Rydberg blockade on a 14-site patch of the Lieb lattice, at detuning Δ = 1.5

14 atoms sit on a square grid of spacing 1 (dots are empty):
  .  .  .  1  .  2
  .  .  3  4  5  6
  .  .  .  7  .  .
  8  9 10 11 12  .
  . 13  . 14  .  .
A radius of 1.6 blockades 24 pairs: 1–3, 1–4, 1–5, 2–5, 2–6, 3–4, 3–7, 4–5, 4–7, 5–6, 5–7, 7–10, 7–11, 7–12, 8–9, 8–13, 9–10, 9–13, 10–11, 10–13, 10–14, 11–12, 11–14, 12–14. No such pair may be doubly excited. In units of half the Rabi frequency, H = −Σ σˣᵢ − Δk on the allowed configurations, where k counts excited atoms and Δ = 1.5. Bound the lowest energy E₀.

Bounds, including those on Hψ/ψ, ⟨k⟩ and the cliques' levels, are rounded outwards (lower ones down, upper ones up). Widths come from the printed bounds.

Keeping the blockade only inside the cliques {1,3,4}, {2,5,6}, {7,10}, {8,9,13}, {11,12,14} enlarges the space, which can only lower the energy. Each clique is then a superatom whose drive grows as √size, with lowest level −(1.5 + √(2.25 + 4×3))/2 > −2.638 and −(1.5 + √(2.25 + 4×2))/2 > −2.351, so E₀ ≥ −4×2.638 − 2.351 = −12.903.

Off-diagonal elements are ≤ 0, so E₀ ≥ min Hψ/ψ for any ψ > 0 (Barta). The N(k) configurations with k excitations leave at most F(k) atoms free to be excited. Take ψ = 0.88ᵏ. Then Hψ/ψ (last column) is lowest for an excited set that leaves the most free:
k | N | such a set | its free atoms | F | −k/0.88 − 1.5k − 0.88F ≥
0 | 1 | {} | {1…14} | 14 | −12.32
1 | 14 | {2} | {1,3,4,7…14} | 11 | −12.32
2 | 67 | {1,2} | {7…14} | 8 | −12.32
3 | 133 | {8,10,12} | {1…6} | 6 | −13.19
4 | 100 | {1,2,7,14} | {8,9,13} | 3 | −13.19
5 | 13 | {1,2,7,8,14} | {} | 0 | −13.19
So this ψ gives E₀ ≥ −13.19. From above, ψ = 0.95ᵏ weights the rows by N×0.9025ᵏ ≈ 1, 12.6, 54.6, 97.8, 66.3, 7.78. The unrounded weights give ⟨k⟩ ≥ 2.996, so E₀ ≤ −(1.5 + 2/0.95)⟨k⟩ ≤ −10.80.

Now let ψ be any function of k. Barta gives E₀ ≥ −13.05 if every ratio r(k) = ψ(k+1)/ψ(k) has F(k)r(k) ≤ 13.05 − 1.5k − k/r(k−1). Rounding each down:
  r(0) = 13.05/14 → 0.932
  r(1) = (13.05 − 1.5 − 1/0.932)/11 → 0.952
  r(2) = (13.05 − 3 − 2/0.952)/8 → 0.993
  r(3) = (13.05 − 4.5 − 3/0.993)/6 → 0.921
  r(4) = (13.05 − 6 − 4/0.921)/3 → 0.902
and finally 13.05 − 7.5 − 5/0.902 ≈ 0.0068 ≥ 0. This is a tridiagonal eigenproblem with squared off-diagonals (k+1)F(k) = 14, 22, 24, 24, 15. Rayleigh's upper bound replaces F(k) by its mean (k+1)N(k+1)/N(k), giving 14, 2²×67/14 ≈ 19.1, 3²×133/67 ≈ 17.9, 4²×100/133 ≈ 12.0, 5²×13/100 ≈ 3.25.

Or each excited atom brings its own factor:
atoms | neighbours | factor | true occupation ≈
2, 6 | 2: {5,6} | 0.93 | 0.34
8 | 8: {9,13} | 1.08 | 0.56
1 | 1: {3,4,5} | 1.07 | 0.37
3 | 3: {1,4,7} | 0.84 | 0.21
9, 13 | 9: {8,10,13} | 0.79 | 0.09
12 | 12: {7,11,14} | 1.08 | 0.46
14 | 14: {10,11,12} | 1.07 | 0.24
4 | 4: {1,3,5,7} | 0.76 | 0.13
11 | 11: {7,10,12,14} | 0.33 | 0.03
5 | 5: {1,2,4,6,7} | 0.84 | 0.04
10 | 10: {7,9,11,13,14} | 1.08 | 0.42
7 | 7: {3,4,5,10,11,12} | 1.07 | 0.20
Of the 328 configurations, none is worse than the first of these three:
  {2,4,9,11} excited, none free: −6 − 1/0.93 − 1/0.76 − 1/0.79 − 1/0.33 ≥ −12.688
  {3,9,11} excited, {2,5,6} free: −4.5 − 1/0.84 − 1/0.79 − 1/0.33 − 2×0.93 − 0.84 ≥ −12.687
  {3,5,9,11} excited, none free: −6 − 2/0.84 − 1/0.79 − 1/0.33 ≥ −12.678
So E₀ ≥ −12.688, against −13.19 with one factor.

Barta's and Rayleigh's bounds, each optimized separately, with parameters counted after symmetry and widths relative to the 3.7761 that driving provably gains below −7.5:
  ψ(k), from the two tridiagonal eigenvalues (5 parameters): [−13.0469, −10.8549], 58%
  a factor per excited atom (12 parameters): [−12.6568, −11.1760], 39%
  × a function of k (16 parameters): [−12.3334, −11.1816], 31%
  × a factor per free atom (24 parameters): [−11.5589, −11.2508], 8.2%
  × pair factors at distance 2 in the blockade graph (39 parameters): [−11.5215, −11.2534], 7.1%
  eigenvector (all 328 configurations): [−11.2762, −11.2761]

Eigenvectors also give E₀ ≥ −10.4364 at Δ = 1.25 and −12.1812 at 1.75. By concavity in Δ, the ground state's ⟨k⟩ lies between 4(11.2761 − 10.4364) = 3.3588 and 4(12.1812 − 11.2761) = 3.6204.